# A lower bound on the energy of every unrestricted Hartree–Fock determinant with a given spin projection: 5 electrons in 4 orbitals of CH₃CH₂···F···OOH with F 1.43 Å from C2 and 2.43 Å from O9

The reacting complex CH₃CH₂···F···OOH, with F 1.43 Å from C2 and 2.43 Å from O9, in a straight line. Its heavy atoms lie in the xy plane. We keep 5 electrons in 4 localized ROHF/6-31G orbitals of the doublet, and freeze the other 38. Filled in the mean field: 1 = σ(F–C2), 2 = p(F). Half filled: 3 = pz(O9). Empty: 4 = σ*(F–C2).

H = Σ h_pq E_pq + ½ Σ (pq|rs) (E_pq E_rs − δ_qr E_ps), where E_pq = a†_p↑ a_q↑ + a†_p↓ a_q↓. It is defined by these rounded integrals, in units of 10 millihartree, with h_pq = h_qp and (pq|rs) = (qp|rs) = (rs|pq). Any others are zero.
h11 = −340, h22 = −308, h33 = −139, h44 = −198, h14 = −56, h24 = 1
(11|11) = 86, (11|22) = 72, (11|33) = 18, (11|44) = 68, (22|22) = 89, (22|33) = 21, (22|44) = 56, (33|33) = 78, (33|44) = 17, (44|44) = 64
(12|12) = 6, (14|14) = 19, (24|24) = 2
(11|14) = 15, (22|14) = 21, (33|14) = 3, (44|14) = 2
(12|24) = 3

Proved bounds are rounded outwards, and the gaps between them come from the printed numbers. Means, estimates and other approximate numbers below are rounded one at a time, so a list of them can miss its exact total in the last digit, and one that shows as zero may just be small.

Let E be the lowest energy of any single determinant with three up and two down electrons, whose orbitals are real combinations of these and may differ between the spins. A self-consistent field calculation finds only a stationary point. The aim is to prove how far below it the global minimum can be.

## The energy as a quadratic polynomial

A determinant is described by a density matrix γ for each spin, which is symmetric, has γ² = γ, and has the number of electrons as its trace. The mean-field determinant |22↑0⟩ has the energy −906. If δ↑ and δ↓ are the changes in γ from it, and δ is their sum, the energy changes by exactly
Σ_σ tr F_σ δ_σ + ½ Σ (pq|rs) δ_pq δ_rs − ½ Σ_σ Σ (pr|qs) δ_σpq δ_σrs.
Its Fock matrix F_σpq = h_pq + Σ (pq|rs)(γ↑ + γ↓)_rs − Σ (pr|qs) γ_σrs is
for spin up: F11 = −98, F22 = −60, F33 = −61, F44 = 46, F14 = 1, F24 = 1
for spin down: F11 = −98, F22 = −60, F33 = 17, F44 = 46, F14 = 1, F24 = 1
The exchange term makes this polynomial non-convex. But we may add Σ_σ tr Λ_σ (γ_σ² − γ_σ) for any symmetric matrices Λ, as that is zero for every determinant. It adds tr Λ δ² to the quadratic part. If that makes it positive definite, completing the square gives a lower bound. We settle for the first such bound that comes within 2 millihartree of our upper bound, if one does.

## The natural multipliers

To cancel the linear terms among the filled orbitals and among the empty ones, take Λ = γ (μ − F) γ + (1 − γ)(F − μ)(1 − γ), where μ is free because the trace of δ_σ is zero. That leaves only the elements of F between filled and empty orbitals, which vanish at a stationary point. Choose μ to make the quadratic part as positive as possible:
for spin up, μ = 24: Λ11 = 122, Λ22 = 84, Λ33 = 85, Λ44 = 22
for spin down, μ = −19: Λ11 = 79, Λ22 = 41, Λ33 = 36, Λ44 = 65

Two kinds of change are most likely to make the quadratic part negative, because they move the two spins oppositely and so cost no Coulomb energy. Let Δ = F_aa − F_ii, averaged over the spins that move. Rotating a filled orbital i towards an empty one a, with δ↑_ia = −δ↓_ia = x, gives 2x² (Δ − (ii|aa) − (ia|ia)). Moving occupation, with δ↑_aa = −δ↑_ii = −δ↓_aa = δ↓_ii = x, gives 2x² (Δ − ½ (ii|ii) − ½ (aa|aa) + (ia|ia)). When only one spin can move, either kind gives x² (Δ − (ii|aa) + (ia|ia)).

| i → a | Δ | bracket for rotating | bracket for moving occupation |
| --- | --- | --- | --- |
| 1 → 3, down only | 115 | 97 | 97 |
| 1 → 4 | 144 | 57 | 88 |
| 2 → 3, down only | 77 | 56 | 56 |
| 2 → 4 | 106 | 48 | 31.5 |
| 3 → 4, up only | 107 | 90 | 90 |

An exact Cholesky factorization shows that the quadratic part is positive definite on traceless δ↑ and δ↓. Its lowest eigenvalue, for tr δ↑² + tr δ↓² = 1, is about 9.0. Completing the square on the linear terms that remain puts the polynomial's minimum at most 0.06 below −906, so E ≥ −906.06.

Going downhill numerically from 40 random starts gets only about 0.050 below the mean field, so we keep the mean-field determinant.

## What correlation adds

Let E′ be the lowest energy of any state of 5 electrons.

H is small enough to diagonalize numerically, so we use the ground state and its energy to choose a short trial state, allowing up to six configurations and 20 determinants in all. For an upper bound, mix these configurations, where |22↑0⟩ means a†_1↑ a†_1↓ a†_2↑ a†_2↓ a†_3↑ acting on the vacuum, and so on:
φ1 = |22↑0⟩
φ2 = |02↑2⟩
The determinant |22↑0⟩ has the energy −2·340 − 2·308 − 139 + 86 + 89 + 4·72 + 2·18 + 2·21 − 2·6 = −906. By the Slater–Condon rules, the lower triangle of ⟨φi|H + 906|φj⟩ is
φ1: 0
φ2: 19, 204
Take ψ′ = 10 φ1 − φ2. Then ⟨ψ′|H + 906|ψ′⟩ = −176 and ⟨ψ′|ψ′⟩ = 101, so E′ ≤ −906 − 176/101 ≤ −907.74.

So no such determinant comes within 1.68 of the true energy.

## Result

So −906.06 ≤ E ≤ −906.00 is proved for this Hamiltonian. No such determinant is more than 0.06 below the mean-field one.

# The same method for 5 electrons in 4 orbitals of CH₃CH₂···F···OOH with F 1.74 Å from C2 and 1.64 Å from O9

The reacting complex CH₃CH₂···F···OOH, with F 1.74 Å from C2 and 1.64 Å from O9, in a straight line. Its heavy atoms lie in the xy plane. We keep 5 electrons in 4 localized ROHF/6-31G orbitals of the doublet, and freeze the other 38. Filled in the mean field: 1 = σ(F–C2), 2 = p(F). Half filled: 3 = pz(O9). Empty: 4 = σ*(F–C2).

H = Σ h_pq E_pq + ½ Σ (pq|rs) (E_pq E_rs − δ_qr E_ps), where E_pq = a†_p↑ a_q↑ + a†_p↓ a_q↓. It is defined by these rounded integrals, in units of 10 millihartree, with h_pq = h_qp and (pq|rs) = (qp|rs) = (rs|pq). Any others are zero.
h11 = −291, h22 = −307, h33 = −170, h44 = −195, h14 = −64, h24 = 1
(11|11) = 71, (11|22) = 67, (11|33) = 25, (11|44) = 58, (22|22) = 89, (22|33) = 30, (22|44) = 52, (33|33) = 78, (33|44) = 23, (44|44) = 59
(12|12) = 4, (14|14) = 19, (24|24) = 2
(11|14) = 14, (22|14) = 23, (33|14) = 6, (44|14) = 2
(12|24) = 2

Let E be the lowest energy of any single determinant with three up and two down electrons, whose orbitals are real combinations of these and may differ between the spins.

## The energy as a quadratic polynomial

The mean-field determinant |22↑0⟩ has the energy −836.
Its Fock matrix F_σpq = h_pq + Σ (pq|rs)(γ↑ + γ↓)_rs − Σ (pr|qs) γ_σrs is
for spin up: F11 = −65, F22 = −58, F33 = −60, F44 = 27, F24 = 1
for spin down: F11 = −65, F22 = −58, F33 = 18, F44 = 27, F24 = 1

## The natural multipliers

Choose μ to make the quadratic part as positive as possible:
for spin up, μ = 4: Λ11 = 69, Λ22 = 62, Λ33 = 64, Λ44 = 23
for spin down, μ = −16: Λ11 = 49, Λ22 = 42, Λ33 = 34, Λ44 = 43

| i → a | Δ | bracket for rotating | bracket for moving occupation |
| --- | --- | --- | --- |
| 1 → 3, down only | 83 | 58 | 58 |
| 1 → 4 | 92 | 15 | 46 |
| 2 → 3, down only | 76 | 46 | 46 |
| 2 → 4 | 85 | 31 | 13 |
| 3 → 4, up only | 87 | 64 | 64 |

An exact Cholesky factorization shows that the quadratic part is positive definite on traceless δ↑ and δ↓. Its lowest eigenvalue, for tr δ↑² + tr δ↓² = 1, is about 1.3. Completing the square on the linear terms that remain puts the polynomial's minimum at most 0.07 below −836, so E ≥ −836.07.

Going downhill numerically from 40 random starts gets only about 0.051 below the mean field, so we keep the mean-field determinant.

## What correlation adds

Let E′ be the lowest energy of any state of 5 electrons.

H is small enough to diagonalize numerically, so we use the ground state and its energy to choose a short trial state, allowing up to six configurations and 20 determinants in all. For an upper bound, mix these configurations, where |22↑0⟩ means a†_1↑ a†_1↓ a†_2↑ a†_2↓ a†_3↑ acting on the vacuum, and so on:
φ1 = |22↑0⟩
φ2 = |02↑2⟩
The determinant |22↑0⟩ has the energy −2·291 − 2·307 − 170 + 71 + 89 + 4·67 + 2·25 + 2·30 − 2·4 = −836. By the Slater–Condon rules, the lower triangle of ⟨φi|H + 836|φj⟩ is
φ1: 0
φ2: 19, 120
Take ψ′ = 20 φ1 − 3 φ2. Then ⟨ψ′|H + 836|ψ′⟩ = −1200 and ⟨ψ′|ψ′⟩ = 409, so E′ ≤ −836 − 1200/409 ≤ −838.93.

So no such determinant comes within 2.86 of the true energy.

## Result

So −836.07 ≤ E ≤ −836.00 is proved for this Hamiltonian. No such determinant is more than 0.07 below the mean-field one.

# The same method for 5 electrons in 4 orbitals of CH₃CH₂···F···OOH with F 2.02 Å from C2 and 1.46 Å from O9

The reacting complex CH₃CH₂···F···OOH, with F 2.02 Å from C2 and 1.46 Å from O9, in a straight line. Its heavy atoms lie in the xy plane. We keep 5 electrons in 4 localized ROHF/6-31G orbitals of the doublet, and freeze the other 38. Filled in the mean field: 1 = σ(F–C2), 2 = p(F). Half filled: 3 = pz(O9). Empty: 4 = σ*(F–C2).

H = Σ h_pq E_pq + ½ Σ (pq|rs) (E_pq E_rs − δ_qr E_ps), where E_pq = a†_p↑ a_q↑ + a†_p↓ a_q↓. It is defined by these rounded integrals, in units of 10 millihartree, with h_pq = h_qp and (pq|rs) = (qp|rs) = (rs|pq). Any others are zero.
h11 = −261, h22 = −307, h33 = −188, h44 = −196, h14 = −68
(11|11) = 60, (11|22) = 62, (11|33) = 28, (11|44) = 53, (22|22) = 90, (22|33) = 34, (22|44) = 51, (33|33) = 77, (33|44) = 29, (44|44) = 53
(12|12) = 3, (14|14) = 20, (24|24) = 2, (34|34) = 1
(11|14) = 13, (22|14) = 25, (33|14) = 7, (44|14) = 4
(12|24) = 2

Let E be the lowest energy of any single determinant with three up and two down electrons, whose orbitals are real combinations of these and may differ between the spins.

## The energy as a quadratic polynomial

The mean-field determinant |22↑0⟩ has the energy −808.
Its Fock matrix F_σpq = h_pq + Σ (pq|rs)(γ↑ + γ↓)_rs − Σ (pr|qs) γ_σrs is
for spin up: F11 = −52, F22 = −62, F33 = −64, F44 = 18
for spin down: F11 = −52, F22 = −62, F33 = 13, F44 = 19

## The natural multipliers

Choose μ to make the quadratic part as positive as possible:
for spin up, μ = 9: Λ11 = 61, Λ22 = 71, Λ33 = 73, Λ44 = 9
for spin down, μ = −16: Λ11 = 36, Λ22 = 46, Λ33 = 29, Λ44 = 35

| i → a | Δ | bracket for rotating | bracket for moving occupation |
| --- | --- | --- | --- |
| 1 → 3, down only | 65 | 37 | 37 |
| 1 → 4 | 70.5 | −2.5 | 34 |
| 2 → 3, down only | 75 | 41 | 41 |
| 2 → 4 | 80.5 | 27.5 | 11 |
| 3 → 4, up only | 82 | 54 | 54 |

Here the quadratic part isn't positive. Its lowest eigenvalue, for tr δ↑² + tr δ↓² = 1, is about −5.2. For example, with the nonzero elements
δ↑33 = −1, δ↑44 = 1, δ↑14 = 1, δ↓11 = −1, δ↓33 = 1, δ↓14 = −1
it is −21. Either there is a lower determinant, or these multipliers are too weak to show that there isn't.

Going downhill numerically from 40 random starts finds nothing that is even a millihartree lower.

## Using the limits on the occupations

So far nothing says directly that each occupation lies between 0 and 1. The term (pp|pp) δ↑_pp δ↓_pp can then be negative even for a filled or an empty orbital, by taking one spin's occupation outside that range. But γ↑_pp γ↓_pp and (1 − γ↑_pp)(1 − γ↓_pp) are nonnegative, so we may subtract multiples of them, which cancels part of that term. Tuning for the most positive quadratic part, with a penalty on large multiples, and then rounding, subtract
33(1 − γ↑11)(1 − γ↓11) + 27 γ↑44 γ↓44

With the same rule for Λ about this determinant, the best choice is μ = 3 for spin up and μ = −13 for spin down.

The quadratic part's lowest eigenvalue is then about −4.0, which isn't enough.

## Tuning all the multipliers

Large enough multipliers always make the quadratic part positive, but they leave a linear term, and completing the square then costs something. Tuning all the multipliers numerically for the best bound, with a safety margin so that the quadratic part stays positive when they are rounded, gives
for spin up: Λ11 = 59.5, Λ22 = 64.7, Λ33 = 66.3, Λ44 = 15.5, Λ14 = 4.9
for spin down: Λ11 = 40.9, Λ22 = 48.7, Λ33 = 27.1, Λ44 = 35.1, Λ14 = 7.9
and, in place of any earlier ones, the nonnegative products to subtract are 29.2(1 − γ↑22)(1 − γ↓22) + 3.8 γ↑44 γ↓44.

An exact Cholesky factorization shows that the quadratic part is positive definite on traceless δ↑ and δ↓. Its lowest eigenvalue, for tr δ↑² + tr δ↓² = 1, is about 0.12. Completing the square on the linear terms that remain puts the polynomial's minimum at most 0.3 below −808, so E ≥ −808.30.

## What correlation adds

Let E′ be the lowest energy of any state of 5 electrons.

H is small enough to diagonalize numerically, so we use the ground state and its energy to choose a short trial state, allowing up to six configurations and 20 determinants in all. For an upper bound, mix these configurations, where |22↑0⟩ means a†_1↑ a†_1↓ a†_2↑ a†_2↓ a†_3↑ acting on the vacuum, and so on:
φ1 = |22↑0⟩
φ2 = |02↑2⟩
The determinant |22↑0⟩ has the energy −2·261 − 2·307 − 188 + 60 + 90 + 4·62 + 2·28 + 2·34 − 2·3 = −808. By the Slater–Condon rules, the lower triangle of ⟨φi|H + 808|φj⟩ is
φ1: 0
φ2: 20, 82
Take ψ′ = 10 φ1 − 2 φ2. Then ⟨ψ′|H + 808|ψ′⟩ = −472 and ⟨ψ′|ψ′⟩ = 104, so E′ ≤ −808 − 472/104 ≤ −812.53.

So no such determinant comes within 4.23 of the true energy.

## Result

So −808.30 ≤ E ≤ −808.00 is proved for this Hamiltonian. No such determinant is more than 0.30 below the mean-field one.

# The same method for two empty orbitals and two lone pairs of BeF⁻ at 2.90 Å

BeF⁻, with its nuclei 2.90 Å apart along z. We keep 4 electrons in 4 localized RHF/cc-pVDZ orbitals, and freeze the other 10. Filled in the mean field: 1 = py(F), 2 = s(Be). Empty: 3 = px(Be), 4 = py(Be).

H = Σ h_pq E_pq + ½ Σ (pq|rs) (E_pq E_rs − δ_qr E_ps), where E_pq = a†_p↑ a_q↑ + a†_p↓ a_q↓. It is defined by these rounded integrals, in units of 10 millihartree, with h_pq = h_qp and (pq|rs) = (qp|rs) = (rs|pq). Any others are zero.
h11 = −134, h22 = −79, h33 = −67, h44 = −67, h14 = 4
(11|11) = 85, (11|22) = 16, (11|33) = 17, (11|44) = 17, (22|22) = 34, (22|33) = 34, (22|44) = 34, (33|33) = 36, (33|44) = 33, (44|44) = 36
(23|23) = 7, (24|24) = 7, (34|34) = 2
(11|14) = −5, (22|14) = 1, (33|14) = 1, (44|14) = 1

Let E be the lowest energy of any single determinant with two up and two down electrons, whose orbitals are real combinations of these and may differ between the spins.

## The energy as a quadratic polynomial

The mean-field determinant |2200⟩ has the energy −243.
Its Fock matrix F_σpq = h_pq + Σ (pq|rs)(γ↑ + γ↓)_rs − Σ (pr|qs) γ_σrs is
for both spins: F11 = −17, F22 = −13, F33 = 28, F44 = 28, F14 = 1

## The natural multipliers

Choose μ to make the quadratic part as positive as possible:
for both spins, μ = 19: Λ11 = 36, Λ22 = 32, Λ33 = 9, Λ44 = 9

| i → a | Δ | bracket for rotating | bracket for moving occupation |
| --- | --- | --- | --- |
| 1 → 3 | 45 | 28 | −15.5 |
| 1 → 4 | 45 | 28 | −15.5 |
| 2 → 3 | 41 | 0 | 13 |
| 2 → 4 | 41 | 0 | 13 |

Here the quadratic part isn't positive. Its lowest eigenvalue, for tr δ↑² + tr δ↓² = 1, is about −8.5. For example, with the nonzero elements
δ↑11 = 1, δ↑33 = 1, δ↑44 = −2, δ↓11 = −1, δ↓33 = −1, δ↓44 = 2
it is −95. Either there is a lower determinant, or these multipliers are too weak to show that there isn't.

Going downhill numerically from 40 random starts finds nothing that is even a millihartree lower.

## Using the limits on the occupations

Tuning for the most positive quadratic part, with a penalty on large multiples, and then rounding, subtract
35(1 − γ↑11)(1 − γ↓11)

With the same rule for Λ about this determinant, the best choice is μ = 10 for both spins.

The quadratic part's lowest eigenvalue is then about −0.19, which isn't enough.

## Tuning all the multipliers

Tuning all the multipliers numerically for the best bound, with a safety margin so that the quadratic part stays positive when they are rounded, gives
for both spins: Λ11 = 27.3, Λ22 = 23.6, Λ33 = 17.7, Λ44 = 17.7
and, in place of any earlier ones, the nonnegative products to subtract are 35.9(1 − γ↑11)(1 − γ↓11).

An exact Cholesky factorization shows that the quadratic part is positive definite on traceless δ↑ and δ↓. Its lowest eigenvalue, for tr δ↑² + tr δ↓² = 1, is about 0.14. Completing the square on the linear terms that remain puts the polynomial's minimum at most 0.08 below −243, so E ≥ −243.08.

## What correlation adds

Let E′ be the lowest energy of any state of 4 electrons.

H is small enough to diagonalize numerically, so we use the ground state and its energy to choose a short trial state, allowing up to six configurations and 20 determinants in all. For an upper bound, mix these configurations, where |2200⟩ means a†_1↑ a†_1↓ a†_2↑ a†_2↓ acting on the vacuum, and so on:
φ1 = |2200⟩
φ2 = |2020⟩
φ3 = |2002⟩
The determinant |2200⟩ has the energy −2·134 − 2·79 + 85 + 34 + 4·16 = −243. By the Slater–Condon rules, the lower triangle of ⟨φi|H + 243|φj⟩ is
φ1: 0
φ2: 7, 30
φ3: 7, 2, 30
Take ψ′ = 10 φ1 − 2 φ2 − 2 φ3. Then ⟨ψ′|H + 243|ψ′⟩ = −304 and ⟨ψ′|ψ′⟩ = 108, so E′ ≤ −243 − 304/108 ≤ −245.81.

So no such determinant comes within 2.73 of the true energy.

## Result

So −243.08 ≤ E ≤ −243.00 is proved for this Hamiltonian. No such determinant is more than 0.08 below the mean-field one.